Example 1. Bounding the vertical ionization energy: the radical cation of molecular silicon dioxide, in 6-31G

O₂Si⁺, the radical cation of molecular silicon dioxide (SMILES O=[Si]=O, with its heavy atoms numbered from the left). Its nuclei are fixed at these points, in Å:
O1 0 0 1.509
Si 0 0 0
O3 0 0 −1.509
We keep 15 electrons in 24 localized ROHF/6-31G orbitals of the doublet, and freeze 14 core electrons. Filled in Hartree–Fock: 1 = sp(O1), 2 = px(O1), 3 = σ(O1–Si), 4 = σ(Si–O3), 5 = πx(Si–O3), 6 = πy(Si–O3), 7 = s(O3). Half filled: 8 = py(O1). Empty: 9 = σ*(O1–Si), 10 = σ*(Si–O3), 11 = πx*(Si–O3), 12 = πy*(Si–O3). Outer (empty, and beyond the valence shells): 13–16 = s, px, py, pz on O1; 17–20 = s, px, py, pz on Si; 21–24 = s, px, py, pz on O3.

H is the Hamiltonian in these orbitals, defined by its integrals rounded to doubles, and E(15) is its lowest doublet energy with 15 electrons and E(14) its lowest triplet energy with 14, in this finite basis and not the continuum. Energies are in millihartree, measured from the Hartree–Fock energy, rounded to −438.04950 hartree. Hartree–Fock means the solution that our iterations reach, which need not be the lowest. Bounds are proved, rounding errors included, and other numbers are only computed. The bounds on each energy are rounded outwards, and their sums and differences come from the printed numbers. A solve can stop short of its optimum, usually by under 0.1 millihartree, so two solves of the same program can differ slightly. We want D = E(14) − E(15), and take the triplet for E(14) because small trial states put it below the singlet.

On the diagonal of the Fock matrix, the highest occupied orbitals are πy(Si–O3)↓ at −788, πx(Si–O3)↓ at −802 and πx(Si–O3)↑ at −803, and the lowest empty ones are py(O1)↓ at −263, πy*(Si–O3)↑ at −198 and πx*(Si–O3)↑ at −187. For E(14), the part of Hartree–Fock below is played by a low determinant that we get from it by removing 6↓.

A lower bound L comes from a semidefinite program that writes H − L as a sum of squares, plus terms that vanish at this electron number and spin. The P, Q and G conditions supply the squares O†O in which O is a sum of terms a_p a_q (P), of terms a†_p a†_q (Q), or of terms a†_p a_q and a constant (G). The T2′ condition supplies (C + u)†(C + u) + (C + v)(C + v)†, whose three-body parts cancel. Here C is a sum of cubic terms a†_p a_q a_r, and u and v are sums of single annihilators. We take the state with S_z = S, and use the terms of T2′ that change S_z by ½. The dual program minimizes the energy over one- and two-electron density matrices that give the vanishing terms a zero mean and no allowed square a negative one. No real state need have these relaxed density matrices. A square's mean is a quadratic form in its coefficients, so each condition says that this form's matrix has no negative eigenvalue. To write it, we normal-order the terms with respect to Hartree–Fock, and count distinct products of spin-orbital operators as orthonormal.

Upper bounds come from selected-CI trial states. For each energy we try two or more choices of orbitals and starting point, suggested by a rough solve with T2′ in full, and keep the most promising.

Errors don't cancel when we bound each energy separately: a lower bound on D needs lower bounds on the energies that it adds and upper bounds on those that it subtracts. We first compute a series of bounds on each energy, from cheap to costly. To see which of them matter for D, we then start from the cheapest and bring in the others one at a time. Each step goes where the slack is, as judged from the bounds already in use. We estimate each energy as its trial state's plus the second-order perturbation correction, and a bound's slack as its distance from that estimate. If a lower bound passes the estimate, we measure the slack from that bound instead. Where a second-order correction has too many terms to sum, we estimate it from a random sample of them. Until the sign of D is proved, we aim to prove the sign of its present estimate. A lower bound is raised by allowing T2′ on more index triples pqr, with any u and v. Occupied means filled or half filled in Hartree–Fock, and outer orbitals are the empty ones beyond the valence shells. We give the lowest eigenvalue of that T2′ matrix at the previous lower bound's relaxed density matrices, in thousandths. A negative eigenvalue is a violation, and any above −0.05 is shown as 0.

We start with the smallest trial states, and the lower bounds from P, Q and G alone:
energy | determinants | in | upper bound | correction | estimate | lower bound
E(15) | 3,000 | natural orbitals | −283.54 | −48.00 | −331.54 | −414.86
E(14) | 992 | natural orbitals | 516.48 | −105.72 | 410.76 | 334.90
So D ≥ 334.90 + 283.54 = 618.44 and D ≤ 516.48 + 414.86 = 931.34, and we estimate D ≈ 742.30.

That already proves that removing an electron to leave a triplet costs energy. We go on to narrow the interval.

Step 1. The slack that we can reduce is 83.32 below E(15), 48.00 above E(15), 75.86 below E(14) and 105.72 above E(14).
We take the next trial state for E(14), of about 5,000 determinants. Then E(14) ≤ 447.03, which gains 69.45, and the correction of −36.97 makes the estimate 410.06.
So D ≤ 447.03 + 414.86 = 861.89.

Step 2. The slack that we can reduce is 83.32 below E(15), 48.00 above E(15), 75.16 below E(14) and 36.97 above E(14).
We take the next lower bound on E(15), which allows T2′ on the 3584 triples with at least two indices occupied, where the lowest eigenvalue is −37.3. Then E(15) ≥ −373.88, which gains 40.98.
So D ≤ 447.03 + 373.88 = 820.91.

Step 3. The slack that we can reduce is 42.34 below E(15), 48.00 above E(15), 75.16 below E(14) and 36.97 above E(14).
We take the next lower bound on E(14), which allows T2′ on the 3584 triples with at least two indices occupied, where the lowest eigenvalue is −43.8. Then E(14) ≥ 371.60, which gains 36.70.
So D ≥ 371.60 + 283.54 = 655.14.

Step 4. The slack that we can reduce is 42.34 below E(15), 48.00 above E(15), 38.46 below E(14) and 36.97 above E(14).
We take the next trial state for E(15), of about 30,000 determinants. Then E(15) ≤ −312.06, which gains 28.52, and the correction of −17.91 makes the estimate −329.97.
So D ≥ 371.60 + 312.06 = 683.66.

Step 5. The slack that we can reduce is 43.91 below E(15), 17.91 above E(15), 38.46 below E(14) and 36.97 above E(14).
We take the next lower bound on E(15), which allows T2′ on the 9728 triples with at least one index occupied, where the lowest eigenvalue is −17.2. Then E(15) ≥ −340.43, which gains 33.45.
So D ≤ 447.03 + 340.43 = 787.46.

Step 6. The slack that we can reduce is 10.46 below E(15), 17.91 above E(15), 38.46 below E(14) and 36.97 above E(14).
We take the next lower bound on E(14), which allows T2′ on the 9728 triples with at least one index occupied, where the lowest eigenvalue is −13.6. Then E(14) ≥ 402.88, which gains 31.28.
So D ≥ 402.88 + 312.06 = 714.94.

Step 7. The slack that we can reduce is 10.46 below E(15), 17.91 above E(15), 7.18 below E(14) and 36.97 above E(14).
We take the next trial state for E(14), of about 99,000 determinants. Then E(14) ≤ 420.15, which gains 26.88, and the correction of −8.53 makes the estimate 411.62.
So D ≤ 420.15 + 340.43 = 760.58.

Step 8. The slack that we can reduce is 10.46 below E(15), 17.91 above E(15), 8.74 below E(14) and 8.53 above E(14).
We take the next trial state for E(15), of about 300,000 determinants. Then E(15) ≤ −324.03, which gains 11.97, and the correction of −4.40 makes the estimate −328.43.
So D ≥ 402.88 + 324.03 = 726.91.

Step 9. The slack that we can reduce is 12.00 below E(15), 4.40 above E(15), 8.74 below E(14) and 8.53 above E(14).
We take the next lower bound on E(15), which allows T2′ on all 13824 triples, where the lowest eigenvalue is −3.0. Then E(15) ≥ −336.23, which gains 4.20.
So D ≤ 420.15 + 336.23 = 756.38.

Step 10. The slack that we can reduce is 4.40 above E(15), 8.74 below E(14) and 8.53 above E(14).
We take the next lower bound on E(14), which allows T2′ on all 13824 triples, where the lowest eigenvalue is −1.9. Then E(14) ≥ 406.04, which gains 3.16.
So D ≥ 406.04 + 324.03 = 730.07.

Step 11. The slack that we can reduce is 4.40 above E(15) and 8.53 above E(14).
We take the next trial state for E(14), of about 990,000 determinants. Then E(14) ≤ 413.50, which gains 6.65, and the correction of −1.65 makes the estimate 411.85.
So D ≤ 413.50 + 336.23 = 749.73.

Step 12. The slack that we can reduce is 4.40 above E(15) and 1.65 above E(14).
We take the next trial state for E(15), of about 3 million determinants. Then E(15) ≤ −327.86, which gains 3.83, and the correction of −0.89 makes the estimate −328.75.
So D ≥ 406.04 + 327.86 = 733.90.

Step 13. The slack that we can reduce is 1.65 above E(14).
We take the next trial state for E(14), of about 3 million determinants. Then E(14) ≤ 412.60, which gains 0.90, and the correction of −0.54 makes the estimate 412.06.
So D ≤ 412.60 + 336.23 = 748.83.

In the end 733.90 ≤ D ≤ 748.83, which is about 19.97 to 20.38 eV. The estimated slack that remains is 13.50 in the lower bounds and 1.43 in the upper bounds.

From the best trial state for E(15) to that for E(14), the occupations that change most are px(O1) by −0.50 and πx(Si–O3) by −0.48.

Example 2. Bounding the singlet–triplet gap: cycloheptatriene with its C4–H11 bond stretched to 2.45 Å, in the valence orbitals of 6-31G

The definitions and methods carry over from above, with every symbol now referring to this example.

Cycloheptatriene (C₇H₈, SMILES C1=CC=CC=CC1, with its heavy atoms numbered from the left), with its C4–H11 bond stretched from 1.08 to 2.45 Å. Its nuclei are fixed at these points, in Å:
C1 0.215 1.095 1.09
C2 0.302 1.528 −0.173
C3 −0.192 0.814 −1.317
C4 −0.19 −0.531 −1.443
C5 0.306 −1.442 −0.451
C6 0.218 −1.251 0.871
C7 −0.582 −0.122 1.438
H8 0.716 1.621 1.89
H9 0.795 2.47 −0.379
H10 −0.453 1.413 −2.181
H11 −0.776 −1.502 −3.614
H12 0.802 −2.328 −0.827
H13 0.721 −1.915 1.559
H14 −0.717 −0.223 2.513
H15 −1.559 −0.078 0.948
We keep 36 electrons in 36 localized RHF/6-31G valence orbitals, freeze 14 core electrons and leave out everything beyond the span of the intrinsic atomic orbitals (built on a minimal ANO-RCC basis). Filled in Hartree–Fock: 1 = σ(C1–C2), 2 = π(C1–C2), 3 = σ(C1–C7), 4 = σ(C1–H8), 5 = σ(C2–C3), 6 = σ(C2–H9), 7 = σ(C3–C4), 8 = π(C3–C4), 9 = σ(C3–H10), 10 = σ(C4–C5), 11 = σ(C4–H11), 12 = σ(C5–C6), 13 = π(C5–C6), 14 = σ(C5–H12), 15 = σ(C6–C7), 16 = σ(C6–H13), 17 = σ(C7–H14), 18 = σ(C7–H15). Empty: 19 = σ*(C1–C2), 20 = π*(C1–C2), 21 = σ*(C1–C7), 22 = σ*(C1–H8), 23 = σ*(C2–C3), 24 = σ*(C2–H9), 25 = σ*(C3–C4), 26 = π*(C3–C4), 27 = σ*(C3–H10), 28 = σ*(C4–C5), 29 = σ*(C4–H11), 30 = σ*(C5–C6), 31 = π*(C5–C6), 32 = σ*(C5–H12), 33 = σ*(C6–C7), 34 = σ*(C6–H13), 35 = σ*(C7–H14), 36 = σ*(C7–H15).

H is the Hamiltonian in these orbitals, defined by its integrals rounded to doubles, and E(singlet) and E(triplet) are its lowest energies at those spins, in this finite basis and not the continuum. Energies are in millihartree, measured from the Hartree–Fock energy, rounded to −269.35733 hartree. We want D = E(triplet) − E(singlet).

On the diagonal of the Fock matrix, the highest occupied orbitals are σ(C4–H11) at −330, π(C1–C2) at −398 and π(C5–C6) at −403, and the lowest empty ones are σ*(C4–H11) at 116, π*(C5–C6) at 262 and π*(C1–C2) at 264. For E(triplet), the part of Hartree–Fock below is played by a low determinant that we get from it by removing 11↓ and adding 29↑.

For a singlet we use the doublet part of T2′, in which C has spin ½, and otherwise its terms that change S_z by ½, in the state with S_z = S.

Occupied means filled or half filled in Hartree–Fock.

We start with the smallest trial states, and the lower bounds from P, Q and G alone:
energy | determinants | in | upper bound | correction | estimate | lower bound
E(singlet) | 3,000 | localized orbitals | −435.53 | −84.64 | −520.17 | −761.88
E(triplet) | 3,000 | localized orbitals | −386.86 | −98.60 | −485.46 | −715.27
So D ≥ −715.27 + 435.53 = −279.74 and D ≤ −386.86 + 761.88 = 375.02, and we estimate D ≈ 34.71.

Step 1, aiming to prove D > 0. The slack that we can reduce is 84.64 above E(singlet) and 229.81 below E(triplet).
We take the next lower bound on E(triplet), which allows T2′ on the 25270 triples with at least two indices occupied, where the lowest eigenvalue is −76.5. Then E(triplet) ≥ −560.63, which gains 154.64.
So D ≥ −560.63 + 435.53 = −125.10.

Step 2, aiming to prove D > 0. The slack that we can reduce is 84.64 above E(singlet) and 75.17 below E(triplet).
We take the next trial state for E(singlet), of about 15,000 determinants. Then E(singlet) ≤ −474.83, which gains 39.30, and the correction of −43.57 makes the estimate −518.40.
So D ≥ −560.63 + 474.83 = −85.80.

Step 3, aiming to prove D > 0. The slack that we can reduce is 43.57 above E(singlet) and 75.17 below E(triplet).
We take the next lower bound on E(triplet), which allows T2′ on all 46656 triples, where the lowest eigenvalue is −24.4. Then E(triplet) ≥ −508.59, which gains 52.04.
So D ≥ −508.59 + 474.83 = −33.76.

Step 4, aiming to prove D > 0. The slack that we can reduce is 43.57 above E(singlet).
We take the next trial state for E(singlet), of about 300,000 determinants. Then E(singlet) ≤ −511.89, which gains 37.06, and the correction of −19.59 makes the estimate −531.48.
So D ≥ −508.59 + 511.89 = 3.30.

That proves that the singlet lies below the triplet. We go on to narrow the interval.

Step 5. The slack that we can reduce is 230.40 below E(singlet), 19.59 above E(singlet) and 98.60 above E(triplet).
We take the next lower bound on E(singlet), which allows T2′ on the 23328 triples with at least two indices occupied, where the lowest eigenvalue is −71.7. Then E(singlet) ≥ −611.18, which gains 150.70.
So D ≤ −386.86 + 611.18 = 224.32.

Step 6. The slack that we can reduce is 79.70 below E(singlet), 19.59 above E(singlet) and 98.60 above E(triplet).
We take the next trial state for E(triplet), of about 30,000 determinants. Then E(triplet) ≤ −438.70, which gains 51.84, and the correction of −56.19 makes the estimate −494.89.
So D ≤ −438.70 + 611.18 = 172.48.

Step 7. The slack that we can reduce is 79.70 below E(singlet), 19.59 above E(singlet) and 56.19 above E(triplet).
We take the next lower bound on E(singlet), which allows T2′ on all 46656 triples, where the lowest eigenvalue is −34.4. Then E(singlet) ≥ −547.16, which gains 64.02.
So D ≤ −438.70 + 547.16 = 108.46.

Step 8. The slack that we can reduce is 19.59 above E(singlet) and 56.19 above E(triplet).
We take the next trial state for E(triplet), of about 150,000 determinants. Then E(triplet) ≤ −461.57, which gains 22.87, and the correction of −32.21 makes the estimate −493.78.
So D ≤ −461.57 + 547.16 = 85.59.

Step 9. The slack that we can reduce is 19.59 above E(singlet) and 32.21 above E(triplet).
We take the next trial state for E(triplet), of about 1.5 million determinants. Then E(triplet) ≤ −481.47, which gains 19.90, and the correction of −18.05 makes the estimate −499.52.
So D ≤ −481.47 + 547.16 = 65.69.

Step 10. The slack that we can reduce is 19.59 above E(singlet) and 18.05 above E(triplet).
We take the next trial state for E(singlet), of about 1.5 million determinants. Then E(singlet) ≤ −522.43, which gains 10.54, and the correction of −14.82 makes the estimate −537.25.
So D ≥ −508.59 + 522.43 = 13.84.

Step 11. The slack that we can reduce is 14.82 above E(singlet) and 18.05 above E(triplet).
We take the next trial state for E(triplet), of about 2.8 million determinants. Then E(triplet) ≤ −484.99, which gains 3.52, and the correction of −12.98 makes the estimate −497.97.
So D ≤ −484.99 + 547.16 = 62.17.

Step 12. The slack that we can reduce is 14.82 above E(singlet).
We take the next trial state for E(singlet), of about 2.9 million determinants. Then E(singlet) ≤ −525.65, which gains 3.22, and the correction of −10.49 makes the estimate −536.14.
So D ≥ −508.59 + 525.65 = 17.06.

In the end 17.06 ≤ D ≤ 62.17, which is about 0.46 to 1.69 eV. The estimated slack that remains is 21.64 in the lower bounds and 23.47 in the upper bounds.

From the best trial state for E(singlet) to that for E(triplet), the occupations that change most are σ(C4–H11) by −0.65 and σ*(C4–H11) by +0.62.

Example 3. Bounding the quartet–doublet gap: BC at 2.40 Å, in def2-SVP

The definitions and methods carry over from above, with every symbol now referring to this example.

BC, with its nuclei 2.40 Å apart along z. We keep 7 electrons in 26 localized ROHF/def2-SVP orbitals of the quartet, and freeze 4 core electrons. Filled in Hartree–Fock: 1 = s(B), 2 = s(C). Half filled: 3 = σ(B–C), 4 = px(C), 5 = py(C). Empty: 6 = px(B), 7 = py(B), 8 = σ*(B–C). Outer (empty, and beyond the valence shells): 9–17 = s, px, py, pz, dxy, dyz, dz², dxz, dx²−y² on B; 18–26 = s, px, py, pz, dxy, dyz, dz², dxz, dx²−y² on C.

H is the Hamiltonian in these orbitals, defined by its integrals rounded to doubles, and E(quartet) and E(doublet) are its lowest energies at those spins, in this finite basis and not the continuum. Energies are in millihartree, measured from the Hartree–Fock energy, rounded to −62.15984 hartree. We want D = E(doublet) − E(quartet).

On the diagonal of the Fock matrix, the highest occupied orbitals are σ(B–C)↑ at −346, px(C)↑ at −393 and py(C)↑ at −393, and the lowest empty ones are px(B)↑ at 44, py(B)↑ at 44 and σ(B–C)↓ at 54. For E(doublet), the part of Hartree–Fock below is played by a low determinant that we get from it by removing 3↑ and adding 3↓.

We take the state with S_z = S, and use the terms of T2′ that change S_z by ½.

Occupied means filled or half filled in Hartree–Fock, and outer orbitals are the empty ones beyond the valence shells.

We start with the smallest trial states, and the lower bounds from P, Q and G alone:
energy | determinants | in | upper bound | correction | estimate | lower bound
E(quartet) | 2,000 | localized orbitals | −154.14 | −10.21 | −164.35 | −195.54
E(doublet) | 999 | localized orbitals | −118.25 | −24.64 | −142.89 | −208.50
So D ≥ −208.50 + 154.14 = −54.36 and D ≤ −118.25 + 195.54 = 77.29, and we estimate D ≈ 21.46.

Step 1, aiming to prove D > 0. The slack that we can reduce is 10.21 above E(quartet) and 65.61 below E(doublet).
We take the next lower bound on E(doublet), which allows T2′ on the 650 triples with q and r occupied, where the lowest eigenvalue is −47.1. Then E(doublet) ≥ −196.20, which gains 12.30.
So D ≥ −196.20 + 154.14 = −42.06.

Step 2, aiming to prove D > 0. The slack that we can reduce is 10.21 above E(quartet) and 53.31 below E(doublet).
We take the next lower bound on E(doublet), which allows T2′ on the 3968 triples with at most one outer index, where the lowest eigenvalue is −71.4. Then E(doublet) ≥ −162.11, which gains 34.09.
So D ≥ −162.11 + 154.14 = −7.97.

Step 3, aiming to prove D > 0. The slack that we can reduce is 10.21 above E(quartet) and 19.22 below E(doublet).
We take the next lower bound on E(doublet), which allows T2′ on all 17576 triples, where the lowest eigenvalue is −6.5. Then E(doublet) ≥ −153.03, which gains 9.08.
So D ≥ −153.03 + 154.14 = 1.11.

That proves that the quartet lies below the doublet. We go on to narrow the interval.

Step 4. The slack that we can reduce is 31.19 below E(quartet), 10.21 above E(quartet) and 24.64 above E(doublet).
We take the next lower bound on E(quartet), which allows T2′ on the 650 triples with q and r occupied, where the lowest eigenvalue is −17.3. Then E(quartet) ≥ −192.37, which gains 3.17.
So D ≤ −118.25 + 192.37 = 74.12.

Step 5. The slack that we can reduce is 28.02 below E(quartet), 10.21 above E(quartet) and 24.64 above E(doublet).
We take the next lower bound on E(quartet), which allows T2′ on the 3968 triples with at most one outer index, where the lowest eigenvalue is −37.6. Then E(quartet) ≥ −175.85, which gains 16.52.
So D ≤ −118.25 + 175.85 = 57.60.

Step 6. The slack that we can reduce is 11.50 below E(quartet), 10.21 above E(quartet) and 24.64 above E(doublet).
We take the next trial state for E(doublet), of about 20,000 determinants. Then E(doublet) ≤ −143.47, which gains 25.22, and the correction of −2.01 makes the estimate −145.48.
So D ≤ −143.47 + 175.85 = 32.38.

Step 7. The slack that we can reduce is 11.50 below E(quartet), 10.21 above E(quartet) and 2.01 above E(doublet).
We take the next lower bound on E(quartet), which allows T2′ on all 17576 triples, where the lowest eigenvalue is −4.2. Then E(quartet) ≥ −169.83, which gains 6.02.
So D ≤ −143.47 + 169.83 = 26.36.

Step 8. The slack that we can reduce is 10.21 above E(quartet) and 2.01 above E(doublet).
We take the next trial state for E(quartet), of about 10,000 determinants. Then E(quartet) ≤ −163.87, which gains 9.73, and the correction of −3.30 makes the estimate −167.17.
So D ≥ −153.03 + 163.87 = 10.84.

Step 9. The slack that we can reduce is 3.30 above E(quartet) and 2.01 above E(doublet).
We take the next trial state for E(quartet), of about 50,000 determinants. Then E(quartet) ≤ −166.88, which gains 3.01, and the correction of −0.63 makes the estimate −167.51.
So D ≥ −153.03 + 166.88 = 13.85.

Step 10. The slack that we can reduce is 0.63 above E(quartet) and 2.01 above E(doublet).
We take the next trial state for E(doublet), of about 400,000 determinants. Then E(doublet) ≤ −145.54, which gains 2.07, and the correction of −0.05 makes the estimate −145.59.
So D ≤ −145.54 + 169.83 = 24.29.

Step 11. The slack that we can reduce is 0.63 above E(quartet).
We take the next trial state for E(quartet), of about 500,000 determinants. Then E(quartet) ≤ −167.59, which gains 0.71, and the correction of −0.02 makes the estimate −167.61.
So D ≥ −153.03 + 167.59 = 14.56.

In the end 14.56 ≤ D ≤ 24.29, which is about 0.40 to 0.66 eV. The estimated slack that remains is 9.66 in the lower bounds and 0.07 in the upper bounds.

From the best trial state for E(quartet) to that for E(doublet), the occupations that change most are px(C) by −0.82, σ(B–C) by +0.73 and σ*(B–C) by +0.15.